N-representability conditions along a potential curve: starting from one C–O σ bond and one N–O σ bond of the molecule CH₆N₂O (SMILES NCON)

We compare three geometries.
A. The molecule CH₆N₂O (SMILES NCON, with its heavy atoms numbered from the left). Bond lengths in Å: C–O 1.44; O–N4 1.43.
B. The molecule CH₆N₂O, with its C–O bond stretched from 1.44 to 1.95 Å. Bond lengths in Å: O–N4 1.43.
C. The molecule CH₆N₂O, with its C–O bond stretched from 1.44 to 2.70 Å. Bond lengths in Å: O–N4 1.43.

We keep 4 electrons in 4 localized RHF/6-31G* orbitals, and freeze the other 30. Filled in the mean field: 1 = σ(O–N4), 2 = σ(C–O). Empty: 3 = σ*(C–O), 4 = σ*(O–N4).

H = Σ h_pq E_pq + ½ Σ (pq|rs)(E_pq E_rs − δ_qr E_ps), where E_pq = a_p†a_q + b_p†b_q, and a and b annihilate up and down electrons. Our bounds are for this finite model, defined by these rounded integrals, with h_pq = h_qp, (pq|rs) = (qp|rs) = (rs|pq) and all others zero. Repulsion integrals under 12 were replaced by their mean field. All energies are in millihartree. H leaves out the nuclear repulsion and the frozen electrons' energy, which change with the geometry, so only the gaps can be compared between geometries. Each integral is given at A/B/C.
h11 = −2659/−2542/−2485, h22 = −2824/−2196/−1867, h33 = −1495/−1314/−1018, h44 = −1717/−1642/−1604, h12 = −236/−191/−85, h13 = 27/−37/0, h14 = −332/−290/−275, h23 = 347/384/420, h24 = −70/−71/−27, h34 = 48/34/18
(11|11) = 765/759/763, (11|22) = 534/500/487, (11|33) = 439/354/269, (11|44) = 701/701/704, (22|22) = 841/660/566, (22|33) = 676/503/363, (22|44) = 505/484/483, (33|33) = 641/539/475, (33|44) = 418/346/270, (44|44) = 706/705/705
(12|12) = 33/29/27, (13|13) = 17/13/0, (14|14) = 203/204/205, (23|23) = 170/151/127, (24|24) = 26/22/21, (34|34) = 16/0/0
(11|12) = 49/42/16, (11|13) = 0/20/0, (11|14) = 48/38/28, (11|23) = −127/−140/−145, (11|24) = 35/25/13, (22|12) = 16/25/17, (22|13) = −23/0/0, (22|14) = 155/137/134, (22|23) = −107/−116/−130, (22|24) = 0/21/0, (33|13) = −20/−18/0, (33|14) = 118/82/49, (33|23) = −14/27/57, (44|12) = 33/33/13, (44|13) = 0/20/0, (44|14) = 0/13/22, (44|23) = −125/−139/−146, (44|24) = 25/19/0
(12|13) = −14/−12/0, (12|23) = −19/−18/0, (12|24) = 27/22/21, (12|34) = −17/−14/−13, (13|23) = −14/−17/0, (13|24) = −14/−12/0, (13|34) = 15/0/0, (14|23) = −69/−67/−63, (24|34) = −17/−13/0

We want one set of conditions that bounds the energy E of the lowest singlet well at all three geometries. Which are needed where? The variational 2-RDM (two-electron reduced density matrix) lower bound, or bootstrap, is a semidefinite program. Its unknowns are the one- and two-body moments (expectation values), and it minimizes ⟨H⟩ under conditions that the true state meets. The moments that it finds, the minimizer, need not be those of any state. They can be taken real, and averaged over spin rotations. We start with the sum rules ⟨N⟩ = 4, ⟨E_pq N⟩ = 4⟨E_pq⟩ and ⟨S²⟩ = 0, and with ⟨O†O⟩ ≥ 0 for every O that removes two electrons (the P condition), adds two (Q) or moves one (G). At each step we try further conditions, going on to larger ones, up to a limit, if none gains much. We shortlist them by their results, and from that list keep the cheapest that lowers the largest gap at least three quarters as much as the best.

For orbital 1, say, α1 = a1†a1, β1 = b1†b1, α1′ = 1 − α1, n1 = E11, m1 = 2 − n1, S1 is its spin, and z1, s1 and d1 project on zero, single and double occupation. Numbers are computed in floating point unless they are called proved. Proved bounds are rounded outwards. Unproved energies and gains can be off by 1 in their last digit, as we round them so that they add up. Working uses the printed numbers, an expectation value given without working uses the unrounded moments, and a 0 may be a small number rounded.

The upper bounds come from trial states. Their main configurations are given as the number of electrons in each orbital, with their weights rounded down.
At A, the lowest singlet eigenvector is at −7333.748, with 2200 97.7%, 0202 1.2%, 2020 0.62%, 1111 0.23%, 1120 0.03%.
At B, the lowest singlet eigenvector is at −6169.434, with 2200 95.8%, 2020 2.0%, 0202 1.2%, 1111 0.38%, 2110 0.27%, 1120 0.13%.
At C, the lowest singlet eigenvector is at −5539.993, with 2200 92.1%, 2020 3.7%, 2110 2.1%, 0202 1.1%, 1111 0.58%, 0022 0.05%.

Step 1. P, Q and G leave gaps of 0.969, 1.461 and 1.789.

We look at A. We show a few of the moments, rounded, in units of 10⁻⁴. We mostly pick ones that differ a lot from the trial state's, or that a test below depends on.
moment | meaning | trial state | minimizer
d4 | σ*(O–N4) doubly occupied | 132 | 137
m1m2 | holes in σ(O–N4) times holes in σ(C–O) | 33 | 62
m2n4 | holes in σ(C–O) times electrons in σ*(O–N4) | 35 | 66
n3n4 | electrons in σ*(C–O) times electrons in σ*(O–N4) | 28 | 61
E32² | a pair from σ(C–O) to σ*(C–O) | −1591 | −1644
E21E43 | electrons from σ(O–N4) to σ(C–O) and from σ*(C–O) to σ*(O–N4) | 147 | 176
E31E42 | electrons from σ(O–N4) to σ*(C–O) and from σ(C–O) to σ*(O–N4) | −143 | −46
Against the trial state, the minimizer changes the terms of H that move no electrons by +1.13. Among the others, it saves most on moving a pair from σ(C–O) to σ*(C–O) (−0.90), then two electrons from σ(O–N4) and σ(C–O) to σ*(C–O) and σ*(O–N4) (−0.67), then a pair from σ(O–N4) to σ*(O–N4) (−0.67).
With K = n3 + n4 electrons excited, ⟨K(K − 1)⟩/⟨K⟩ would be 1 for double excitations alone. It is 1.02 in the trial state and 1.17 in the minimizer, whose excitations come in larger bunches.

To find the numbered tests, we scan thousands of simple inequalities at the minimizer, and pick a few that it breaks, favouring short ones with a large estimated gain.

Erdahl's T2 condition is ⟨O†O + OO†⟩ ≥ 0 for any sum O of products of a creator followed by two annihilators. The three-body terms cancel.
(1) This tests the amplitude for moving two electrons from σ(O–N4) and σ*(C–O) to σ(C–O) and σ*(O–N4) with the T2 operators u = b4†a1a4, v = b4†a2a3 and w = b3†a2a4, writing (u,v) for ⟨u†v + vu†⟩.
(u,u) = ⟨α1α4β4′ + α1′α4′β4⟩ = ⟨½ n4 − d4 + ⅔ S1·S4⟩ = ½(293) − 137 + ⅔(−14) ≈ 0.2
(v,v) = ⟨α2α3β4′ + α2′α3′β4⟩ = ⟨½ n3 − ¼ m2n3 + ¼ m2n4 − ¼ n3n4 + ⅓ S2·S3 + ⅓ S2·S4 + ⅓ S3·S4⟩ = ½(167) − ¼(307) + ¼(66) − ¼(61) + ⅓(−15) + ⅓(7) + ⅓(−7) = 3
(w,w) = ⟨α2β3′α4 + α2′β3α4′⟩ = ⟨½ n4 + ¼ m2n3 − ¼ m2n4 − ¼ n3n4 + ⅓ S2·S3 + ⅓ S2·S4 + ⅓ S3·S4⟩ = ½(293) + ¼(307) − ¼(66) − ¼(61) + ⅓(−15) + ⅓(7) + ⅓(−7) = 186.5
(u,v) = ⟨a1†a4†a3a2⟩ = ⟨⅙ E12E43 − ⅙ E42E13⟩ = ⅙(22) − ⅙(15) ≈ 1.2
(u,w) = ⟨−a2†b4†b3a1⟩ = ⟨−⅓ E21E43 − ⅙ E41E23⟩ = −⅓(176) − ⅙(−185) ≈ −27.8
(v,w) = ⟨−a4†b4†b3a3⟩ = ⟨−½ E43²⟩ = −½(38) = −19
For O = 7u + 2v + w, (O,O) = 49(0.2) + 4(3) + 186.5 + 28(1.2) + 14(−27.8) + 4(−19) ≈ −223, which is impossible. The trial state gives 14.9.

We look at B.
moment | meaning | trial state | minimizer
d4 | σ*(O–N4) doubly occupied | 133 | 142
m2n4 | holes in σ(C–O) times electrons in σ*(O–N4) | 63 | 132
n3n4 | electrons in σ*(C–O) times electrons in σ*(O–N4) | 55 | 126
S2·S4 | spin correlation of σ(C–O) and σ*(O–N4) | 9 | 18
E31E42 | electrons from σ(O–N4) to σ*(C–O) and from σ(C–O) to σ*(O–N4) | −119 | 75
Against the trial state, the minimizer changes the terms of H that move no electrons by +2.19. Among the others, it saves most on moving two electrons from σ(O–N4) and σ(C–O) to σ*(C–O) and σ*(O–N4) (−1.60), then a pair from σ(O–N4) to σ*(O–N4) (−0.94), then a pair from σ(C–O) to σ*(C–O) (−0.92).
⟨K(K − 1)⟩/⟨K⟩ is 1.18, against 1.00 in the trial state.

(2) W = S1·S4 − 3 S2·S4 vanishes unless σ*(O–N4) has an unpaired electron. If only orbital 1 has one too, W ≥ −¾, and if only 2 has, W ≥ −¾. If both have, W is −½ in the quartet and ½ ± ½√13 in the doublets. So, rounding down, W ≥ −(11/8) s4.
⟨(11/8) s4 + S1·S4 − 3 S2·S4⟩ = (11/8)(35) + (−24) − 3(18) ≈ −29.9, which is impossible. The trial state gives 3.9.

We look at C.
moment | meaning | trial state | minimizer
d4 | σ*(O–N4) doubly occupied | 128 | 141
m1m2 | holes in σ(O–N4) times holes in σ(C–O) | 98 | 187
n3n4 | electrons in σ*(C–O) times electrons in σ*(O–N4) | 95 | 184
E21E43 | electrons from σ(O–N4) to σ(C–O) and from σ*(C–O) to σ*(O–N4) | 264 | 462
E31E42 | electrons from σ(O–N4) to σ*(C–O) and from σ(C–O) to σ*(O–N4) | −506 | −89
Against the trial state, the minimizer changes the terms of H that move no electrons by +3.87. Among the others, it saves most on moving two electrons from σ(O–N4) and σ(C–O) to σ*(C–O) and σ*(O–N4) (−2.08), then an electron from σ(C–O) to σ*(C–O) (−1.04), then a pair from σ(O–N4) to σ*(O–N4) (−0.86).

(3) W = 2 S1·S4 − S2·S4 vanishes unless σ*(O–N4) has an unpaired electron. If only orbital 1 has one too, W ≥ −3/2, and if only 2 has, W ≥ −¼. If both have, W is ¼ in the quartet and −¼ ± ½√7 in the doublets. So, rounding down, W ≥ −(13/8) s4.
⟨(13/8) s4 + 2 S1·S4 − S2·S4⟩ = (13/8)(64) + 2(−50) − 25 = −21, which is impossible. The trial state gives 4.1.

(4) This tests the amplitude for moving two electrons from σ(O–N4) and σ*(C–O) to σ(C–O) and σ*(O–N4) with the T2 operators u = b4†a1a4, v = b3†a2a4 and w = b4†a3a4.
(u,u) = ⟨α1α4β4′ + α1′α4′β4⟩ = ⟨½ n4 − d4 + ⅔ S1·S4⟩ = ½(345) − 141 + ⅔(−50) ≈ −1.8, which is already impossible
(v,v) = ⟨α2β3′α4 + α2′β3α4′⟩ = ⟨½ n4 + ¼ m2n3 − ¼ m2n4 − ¼ n3n4 + ⅓ S2·S3 + ⅓ S2·S4 + ⅓ S3·S4⟩ = ½(345) + ¼(1906) − ¼(193) − ¼(184) + ⅓(−210) + ⅓(25) + ⅓(−23) ≈ 485
(w,w) = ⟨α3α4β4′ + α3′α4′β4⟩ = ⟨½ n4 − d4 + ⅔ S3·S4⟩ = ½(345) − 141 + ⅔(−23) ≈ 16.2
(u,v) = ⟨−a2†b4†b3a1⟩ = ⟨−⅓ E21E43 − ⅙ E41E23⟩ = −⅓(462) − ⅙(−468) = −76
(u,w) = ⟨a3†a1α4 − a3†a1β4⟩ = ⟨−⅙ E31n4 − ⅓ E41E34⟩ = −⅙(−5) − ⅓(−5) = 2.5
(v,w) = ⟨−a3†b3†b4a2⟩ = ⟨−½ E32E34⟩ = −½(8) = −4
For O = 10u + v − w, (O,O) = 100(−1.8) + 485 + 16.2 + 20(−76) − 20(2.5) − 2(−4) ≈ −1241, which is impossible. The trial state gives 199.

T1 is like T2, but for products of three annihilators. Three sets in braces give the orbitals for each of O's three factors. Doublet or quartet limits O to that spin. We can ask that a few orbitals have a positive reduced density matrix, with only the electron numbers and spins that the other orbitals can complete. Its higher moments are new unknowns, shared with any other condition on those orbitals.
A condition's cost is its number of Lagrange multipliers: one for an equation or inequality, and r(r + 1)/2 for each spin block with r rows, which makes 424 for P, Q and G. Its gain is the rise in the bound when we add it and solve again.
To search for good orbitals for a type of condition, we estimate the gains of many choices at one geometry, solve with up to three of the most promising, and list the best at that geometry. Other candidates may just take the orbitals of a numbered test. In all we solve with 21 conditions, and list 11.
condition | cost | gain at A | gain at B | gain at C | largest gap
(2) alone | 1 | 0.016 | 0.108 | 0.030 | 1.759
(4) alone | 1 | 0.095 | 0.202 | 0.368 | 1.421
(1) with any coefficients | 6 | 0.358 | 0.452 | 0.501 | 1.288
(4) with any coefficients | 6 | 0.150 | 0.300 | 0.429 | 1.360
T2 on {4}†{2}{2,3,4} | 18 | 0.000 | 0.057 | 0.028 | 1.761
(1) for every choice of orbitals | 24 | 0.341 | 0.409 | 0.371 | 1.418
T1 on {3}{1,2}{3,4} | 24 | 0.400 | 0.488 | 0.433 | 1.356
T2 on {1,4}†{3}{2,3} | 24 | 0.038 | 0.080 | 0.665 | 1.381
(3) for every choice of orbitals | 24 | 0.010 | 0.022 | 0.084 | 1.705
density matrix of {1,2,4} | 78 | 0.495 | 0.696 | 0.817 | 0.972
quartet T2 on {1,2,3,4}†{1,4}{3,4} | 78 | 0.439 | 0.713 | 1.111 | 0.748
We keep quartet T2 on {1,2,3,4}†{1,4}{3,4}, and the gaps become 0.530, 0.748 and 0.678.

Step 2. The largest gap is at B.
moment | meaning | trial state | minimizer
d3 | σ*(C–O) doubly occupied | 223 | 227
m2n4 | holes in σ(C–O) times electrons in σ*(O–N4) | 63 | 88
n3n4 | electrons in σ*(C–O) times electrons in σ*(O–N4) | 55 | 75
E41² | a pair from σ(O–N4) to σ*(O–N4) | −2261 | −2300
E21E43 | electrons from σ(O–N4) to σ(C–O) and from σ*(C–O) to σ*(O–N4) | 256 | 289

(5) This tests the amplitude for moving two electrons from σ(O–N4) and σ*(C–O) to σ(C–O) and σ*(O–N4) with the T2 operators u = b3†a2a3, v = b2†a2a3 and w = b4†a1a3.
(u,u) = ⟨α2α3β3′ + α2′α3′β3⟩ = ⟨½ n3 − d3 + ⅔ S2·S3⟩ = ½(522) − 227 + ⅔(−45) = 4
(v,v) = ⟨α2β2′α3 + α2′β2α3′⟩ = ⟨½ m2 − z2 + ⅔ S2·S3⟩ = ½(515) − 216 + ⅔(−45) = 11.5
(w,w) = ⟨α1α3β4′ + α1′α3′β4⟩ = ⟨½ n3 − ¼ m1n3 + ¼ m1n4 − ¼ n3n4 + ⅓ S1·S3 + ⅓ S1·S4 + ⅓ S3·S4⟩ = ½(522) − ¼(104) + ¼(585) − ¼(75) + ⅓(10) + ⅓(−23) + ⅓(−15) ≈ 353
(u,v) = ⟨b3†b2α2′ − b3†b2α3⟩ = ⟨−½ E32n3 + ½ E32m2⟩ = −½(−123) + ½(−116) = 3.5
(u,w) = ⟨−a2†b4†b3a1⟩ = ⟨−⅓ E21E43 − ⅙ E41E23⟩ = −⅓(289) − ⅙(−294) ≈ −47
(v,w) = ⟨−a2†b4†b2a1⟩ = ⟨⅙ E41m2 − ⅓ E42E21⟩ = ⅙(82) − ⅓(19) ≈ 7.3
For O = 8u − 2v + w, (O,O) = 64(4) + 4(11.5) + 353 − 32(3.5) + 16(−47) − 4(7.3) ≈ −238, which is impossible. The trial state gives 25.2.

Braces limit O to some orbitals.
We solve with 12 conditions, and list 6.
condition | cost | gain at A | gain at B | gain at C | largest gap
(5) alone | 1 | 0.149 | 0.172 | 0.000 | 0.678
(5) with any coefficients | 6 | 0.195 | 0.183 | 0.062 | 0.616
density matrix of {1,3} | 15 | 0.007 | 0.015 | 0.000 | 0.733
T2 on {1,2} | 39 | 0.000 | 0.000 | 0.000 | 0.748
doublet T2 on {1,2,3}†{3}{1,4} | 78 | 0.194 | 0.171 | 0.049 | 0.629
T2 on {3}†{1,4}{1,2,3} | 81 | 0.210 | 0.172 | 0.052 | 0.626
We keep (5) with any coefficients, and the gaps become 0.335, 0.565 and 0.616.

Step 3. The largest gap is at C. The unit is now 10⁻⁵.
moment | meaning | trial state | minimizer
d4 | σ*(O–N4) doubly occupied | 1284 | 1330
m2 | holes in σ(C–O) | 10483 | 10665
n4 | electrons in σ*(O–N4) | 3224 | 3367
E21E43 | electrons from σ(O–N4) to σ(C–O) and from σ*(C–O) to σ*(O–N4) | 2642 | 3021
E41E32 | electrons from σ(O–N4) to σ*(O–N4) and from σ(C–O) to σ*(C–O) | 14179 | 15216

(6) This tests the amplitude for moving two electrons from σ(O–N4) and σ*(C–O) to σ(C–O) and σ*(O–N4) with the T2 operators u = b4†a1a4, v = b4†a2a3 and w = b3†a2a4.
(u,u) = ⟨α1α4β4′ + α1′α4′β4⟩ = ⟨½ n4 − d4 + ⅔ S1·S4⟩ = 17
(v,v) = ⟨α2α3β4′ + α2′α3′β4⟩ = ⟨½ n3 − ¼ m2n3 + ¼ m2n4 − ¼ n3n4 + ⅓ S2·S3 + ⅓ S2·S4 + ⅓ S3·S4⟩ = 53
(w,w) = ⟨α2β3′α4 + α2′β3α4′⟩ = ⟨½ n4 + ¼ m2n3 − ¼ m2n4 − ¼ n3n4 + ⅓ S2·S3 + ⅓ S2·S4 + ⅓ S3·S4⟩ = 5106
(u,v) = ⟨a1†a4†a3a2⟩ = ⟨⅙ E12E43 − ⅙ E42E13⟩ = −3
(u,w) = ⟨−a2†b4†b3a1⟩ = ⟨−⅓ E21E43 − ⅙ E41E23⟩ = −286
(v,w) = ⟨−a4†b4†b3a3⟩ = ⟨−½ E43²⟩ = −294
For O = 12u + 5v + w, (O,O) = 144(17) + 25(53) + 5106 + 120(−3) + 24(−286) + 10(−294) = −1285, which is impossible. The trial state gives 647.

We solve with 24 conditions, and list 12.
condition | cost | gain at A | gain at B | gain at C | largest gap
density matrix of {1,2} | 15 | 0.000 | 0.000 | 0.000 | 0.616
(6) for every choice of orbitals | 24 | 0.000 | 0.000 | 0.008 | 0.608
T1 on {2,3,4} | 37 | 0.000 | 0.001 | 0.037 | 0.579
T2 on {1,2} | 39 | 0.000 | 0.000 | 0.000 | 0.616
T2 on {2,4}†{1}{2,4} | 46 | 0.000 | 0.000 | 0.001 | 0.615
T1 on {1}{1,2,4}{2,3,4} | 72 | 0.036 | 0.093 | 0.089 | 0.527
density matrix of {1,2,4} | 78 | 0.085 | 0.143 | 0.125 | 0.491
T2 on {3}†{3,4}{1,2,3} | 81 | 0.085 | 0.003 | 0.000 | 0.616
T2 on {2,3,4}†{1}{2,4} | 99 | 0.000 | 0.000 | 0.026 | 0.590
all of T1 | 220 | 0.245 | 0.379 | 0.241 | 0.375
density matrices of {1,2,3}, {1,2,4} and {1,3,4} | 234 | 0.127 | 0.222 | 0.142 | 0.474
T2 on {1,2,3,4}†{1,3}{2,3} | 484 | 0.138 | 0.190 | 0.166 | 0.450
We keep all of T1, and the gaps become 0.090, 0.186 and 0.375.

Step 4. The largest gap is at C. The unit is now 10⁻⁴.
moment | meaning | trial state | minimizer
m1m2 | holes in σ(O–N4) times holes in σ(C–O) | 98 | 80
m2n4 | holes in σ(C–O) times electrons in σ*(O–N4) | 104 | 85
n3n4 | electrons in σ*(C–O) times electrons in σ*(O–N4) | 95 | 77
E41² | a pair from σ(O–N4) to σ*(O–N4) | −2221 | −2240
E41E32 | electrons from σ(O–N4) to σ*(O–N4) and from σ(C–O) to σ*(C–O) | 1418 | 1510

T2′ extends T2 by letting each of its two squares add its own single annihilators, on any of the same orbitals, to O.
We solve with 9 conditions, and list 5.
condition | cost | gain at A | gain at B | gain at C | largest gap
T2 on {1,2} | 39 | 0.000 | 0.000 | 0.000 | 0.375
density matrix of {1,2,4} | 78 | 0.009 | 0.027 | 0.020 | 0.355
T2 on {1,3,4}†{1,3,4}{1,2,3,4} | 1206 | 0.018 | 0.021 | 0.081 | 0.294
all of T2 | 2380 | 0.090 | 0.186 | 0.335 | 0.040
all of T2′ | 2928 | 0.090 | 0.186 | 0.335 | 0.040
We keep all of T2, and the gaps become 0.000, 0.000 and 0.040.

The non-parallelity error, the largest gap less the smallest, has gone from 0.820 to 0.040. For comparison, P, Q and G would leave 0.090, 0.186 and 0.375 with all of T1 at a cost of 220, or 0.000, 0.000 and 0.040 with all of T2′ at a cost of 2928.

For the conditions that we kept, the Lagrange multipliers write H as a constant plus terms with nonnegative expectation values (a sum-of-squares certificate, too long to print). Rounding them and the trial states, checking in exact arithmetic and rounding the result outwards proves −7333.748 ≤ E(A) ≤ −7333.747, −6169.435 ≤ E(B) ≤ −6169.433 and −5540.034 ≤ E(C) ≤ −5539.992.
Evaluating the certificate in the trial state shows where the remaining gap at C is, rounded so as to add up: 0.003 in P, 0.015 in G and 0.022 in all of T2. The other conditions have under 0.001 each.